Counting the bound states of a sum of exponentials

A particle in three dimensions has H = −∇² + V with V = −4e^(−r) + 4e^(−3r) (ħ²/2m = 1). How many levels E₀ < E₁ < … lie below the continuum among s states? Also enclose the highest of them.

Bounds are rounded outwards (lower ones down, upper ones up). Gaps and percentages come from the rounded numbers as printed.

All levels below are those among s states. On u = rψ, with u(0) = 0, H acts as −u″ + Vu. Put z = 1 − e^(−r) ∈ (0, 1), so that z′ = 1 − z and V = −8z + 12z² − 4z³. The continuum starts at 0, which is also the min–max value of any level that doesn't exist.

The Hulthén potential V₀ = −4/z has levels eₙ = −(4 + (n + 1)²)²/(2n + 2)² while (n + 1)² < 4, and a continuum from −4. Since
  z(V − V₀ − 4) = 4 − 4z − 8z² + 12z³ − 4z⁴ = (1 − z)²[4z(1 − z) + 4] ≥ 0
min–max gives E₁ ≥ −4 + 4 = 0. So there is at most one level among s states.

Take u = (1 + 15z/8)φ with φ = z e^(−3r/8), so that u′/φ = 1/z + 19/8 − 285z/64. Averaging over the normalized φ², ⟨zⁿ⁺¹⟩/⟨zⁿ⟩ = 4(n + 3)/(4n + 15), so ⟨1/z²⟩ = 77/32, ⟨1/z⟩ = 11/8, ⟨z⟩ = 4/5, ⟨z²⟩ = 64/95, ⟨z³⟩ = 256/437, ⟨z⁴⟩ = 2048/3933 and ⟨z⁵⟩ = 57344/121923. Then
  norm = ⟨1 + 15z/4 + 225z²/64⟩ = 1 + 3 + 45/19 = 121/19
  kinetic = ⟨1/z² + 19/(4z) − 209/64 − 5415z/256 + 81225z²/4096⟩ = 77/32 + 209/32 − 209/64 − 1083/64 + 855/64 = 135/64
  potential = ⟨−8z − 18z² + 103z³/8 + 435z⁴/16 − 225z⁵/16⟩ = −32/5 − 1152/95 + 3296/437 + 18560/1311 − 89600/13547 = −320/93
and E₀ ≤ (135/64 − 320/93)/(121/19) < −0.209. That is below 0, so the count among s states is exactly one.

For real W(r), integrating ‖u′ + Wu‖² by parts gives H = A†A + U, with A = d/dr + W and U = V + W′ − W² (it is enough to treat u that vanish near r = 0). As A†A ≥ 0, E₀ ≥ inf U, and a number lies under U if the difference can be written with no negative term. With W = a/z + bz, U = −(a² + a)/z² + a/z + b − 2ab − (b + 8)z + (12 − b²)z² − 4z³, and inf U is largest near a = −0.896 and b = 1.38. For W = 7z/5 − 91/(100z),
  W′ = 91/(100z²) − 91/(100z) + 7/5 − 7z/5 and W² = 8281/(10000z²) − 637/250 + 49z²/25
  U = 819/(10000z²) − 91/(100z) + 987/250 − 47z/5 + 251z²/25 − 4z³
  z²(U + 121/500) = 819/10000 − 91z/100 + 419z²/100 − 47z³/5 + 251z⁴/25 − 4z⁵ = (1 − z)(z − 1/2)²[4(z − 51/200)² + 599/10000] + 19/10000 ≥ 0
so E₀ ≥ −121/500 = −0.242.

So −0.242 ≤ E₀ ≤ −0.209, a gap of 16% of its binding energy. Numerically (uncertified) E₀ ≈ −0.2122. On the same scale the lower bound misses it by 14%, and the upper by 1.5%.